Weighted clusters for the spin-1/2 XY model on the J₁–J₂ face-centred cubic lattice, J = (1, 0.5), Δ = 0

Spins 1/2 sit on the infinite J₁–J₂ face-centred cubic lattice. Its 3D cell has one site (A), and A(1,0,0) is A shifted by (1,0,0) cells. Each cell's nine bonds form two symmetry classes:
class 1, J₁ = 1: A–A(1,0,0), A–A(0,1,0), A–A(0,0,1), A–A(1,−1,0), A–A(1,0,1), A–A(0,1,1) (first neighbours, making a connected net)
class 2, J₂ = 0.5: A–A(1,1,1), A–A(1,−1,1), A–A(1,−1,−1) (second neighbours, making separate nets)
H = Σ J (SˣᵢSˣⱼ + SʸᵢSʸⱼ + Δ SᶻᵢSᶻⱼ) counts each bond once, with Δ = 0 and ħ = 1. Bound the ground-state energy per site, e.

Bounds are rounded outwards (lower ones down, upper ones up), and a tiny safety margin can shift even round values. Gaps and percentages come from the printed numbers.

Let t₁, t₂ be the means of ⟨SˣSˣ + SʸSʸ⟩ over each class and z₁, z₂ those of ⟨SᶻSᶻ⟩ over each class. Then e = 6t₁ + 1.5 t₂. One bond splits by its total Sᶻ, with levels −0.5, 0.5, 0 in class 1; −0.25, 0.25, 0 in class 2. Term by term, e ≥ −6 × 0.5 − 3 × 0.25 = −3.7500.

Any state bounds e from above. These repeat a unit along the given cell vectors, perhaps with commuting or disjoint gates on top, so that interval arithmetic can evaluate them on the infinite lattice.
optimized unit | repeated by | e ≤
two unentangled spins | (1,0,0) (0,1,2) (0,1,0) | −0.375 + 10⁻⁶
two spins with 18 commuting gates exp(−iθSᶻSᶻ), one a bond, in local axes | (1,0,0) (0,1,2) (0,1,0) | −0.4511
one 16-site cluster | (3,−1,1) (1,1,3) (0,2,0) | −0.4251
one 16-site cluster joined by four 4-site gates | (3,−1,1) (1,1,3) (0,2,0) | −0.4410

For Anderson's cluster bound, spread one cell's total couplings, 6 for t₁, 1.5 for t₂, 0 for z₁ and 0 for z₂, over the matching terms in a cluster, to make an operator W. Averaged over its symmetry copies, ⟨W⟩ = e in the ground state, so e ≥ λ for its lowest eigenvalue λ. The weights can be tuned, and other terms added with weights that cancel over equivalent places, since neither changes that average. These are six of 50 clusters tried with tuned weights, each the best trade-off of bound and simplicity in its size range, except V, picked as a weaker contrast:
I, a 5-site simplex: A, A(1,0,0), A(0,0,−1), A(1,−1,0), A(0,−1,−1)
II, a 6-site simplex: A, A(1,0,0), A(0,0,−1), A(1,−1,0), A(0,−1,−1), A(1,−1,−1)
III, A with eight of its 18 neighbours: A, A(−1,0,0), A(0,1,1), A(0,−1,−1), A(0,−1,0), A(0,0,1), A(−1,1,0), A(−1,0,−1), A(1,0,0)
IV, a triangle with nine of its 34 neighbours: A, A(1,0,0), A(0,−1,−1), A(1,−1,−1), A(0,0,−1), A(1,−1,0), A(1,−1,1), A(−1,1,−1), A(0,1,0), A(0,−1,0), A(1,0,1), A(−1,0,−1)
V, a class-2 square with eight of its 49 neighbours: A, A(1,1,1), A(2,0,0), A(1,−1,−1), A(0,1,0), A(0,0,−1), A(1,1,0), A(1,−1,0), A(1,0,1), A(1,0,−1), A(2,−1,0), A(2,0,1)
VI, a triangle with eleven of its 34 neighbours: A, A(1,0,0), A(0,−1,−1), A(1,−1,−1), A(0,0,−1), A(1,−1,0), A(−1,0,0), A(0,1,1), A(0,1,0), A(0,−1,0), A(1,0,1), A(−1,0,−1), A(1,−1,1), A(−1,1,−1)

The table has certified lower bounds on e, with the number of free weights in brackets. The gap is from a row's best bound to the best trial state's energy, relative to that energy's magnitude, 0.4511.
cluster | sites | bonds by class | equal weights | tuned weights | added pair terms | added four-site terms | gap | seconds
I | 5 | 8+2 | −0.7501 | −0.7501 (2) | none free | −0.7501 (3) | 66% | <0.1
II | 6 | 12+3 | −0.7501 | none free | none free | none free | 66% | 0.1
III | 9 | 18+6 | −0.8871 | −0.7110 (16) | −0.7065 (22) | not run | 57% | 0.7
IV | 12 | 30+9 | −0.7467 | −0.6283 (28) | −0.6264 (38) | not run | 39% | 6
V | 12 | 24+12 | −0.9686 | none free | none free | none free | 115% | 0.5
VI | 14 | 36+12 | −0.7442 | −0.6071 (36) | −0.6049 (56) | not run | 34% | 20
On VI, tuned weights close 47% of the gap from −0.7442 and added pair terms 0.75%. The 9 sites of III beat the 12 of V by 0.2621.

Number the sites of I from 1 to 5. Equal weights put 0.75 for t₁ on 1–2, 1–3, 1–4, 1–5, 2–3, 2–4, 3–5, 4–5; 0.75 for t₂ on 2–5, 3–4; 0 for z₁ on 1–2, 1–3, 1–4, 1–5, 2–3, 2–4, 3–5, 4–5; 0 for z₂ on 2–5, 3–4. For total Sᶻ = 1/2, 3/2, 5/2, W's lowest levels are −0.7500, −0.3750, 0.0000. Interval Cholesky factorization proves W ≥ −0.7501, so e ≥ −0.7501.

The best lower bound is the table's entry for VI with added pair terms, whose certificate isn't printed. So −0.6049 ≤ e ≤ −0.4511, which is 0.0761 to 0.2299 below the unentangled state's −0.375.
uncertified mean | optimum of cluster VI | best trial state | difference × coefficient in e
t₁ | −0.0743 | −0.0191 | 0.3312
t₂ | −0.1060 | −0.2244 | −0.1776
z₁ | −0.0265 | −0.0058 | 0.0000
z₂ | −0.0307 | −0.0126 | 0.0000
The last column adds up to 0.1536, which differs from cluster VI's gap of 0.1538 owing to rounding.

Retuning cluster IV, without added terms, at other values of Δ gives these bounds, beside its uncertified means:
Δ | e ≥ | t₁ | t₂ | z₁ | z₂
−0.6 | −1.1251 | 0.00 | 0.00 | 0.25 | 0.25
−0.4 | −0.7501 | 0.00 | 0.00 | 0.25 | 0.25
−0.2 | −0.5876 | −0.08 | −0.10 | −0.03 | −0.02
0.2 | −0.6771 | −0.08 | −0.10 | −0.03 | −0.04
0.4 | −0.7307 | −0.08 | −0.10 | −0.04 | −0.04
0.8 | −0.8447 | −0.08 | −0.10 | −0.04 | −0.04
Used as a trial state at another Δ, the original ground state has energy e + (6z₁ + 1.5 z₂)(Δ), which can't be below that row's bound. Since e ≤ −0.4511, Δ = 0.8 gives 6z₁ + 1.5 z₂ ≥ (−0.8447 + 0.4511)/0.8 ≥ −0.492 and Δ = −0.2 gives 6z₁ + 1.5 z₂ ≤ (−0.5876 + 0.4511)/(−0.2) ≤ 0.683.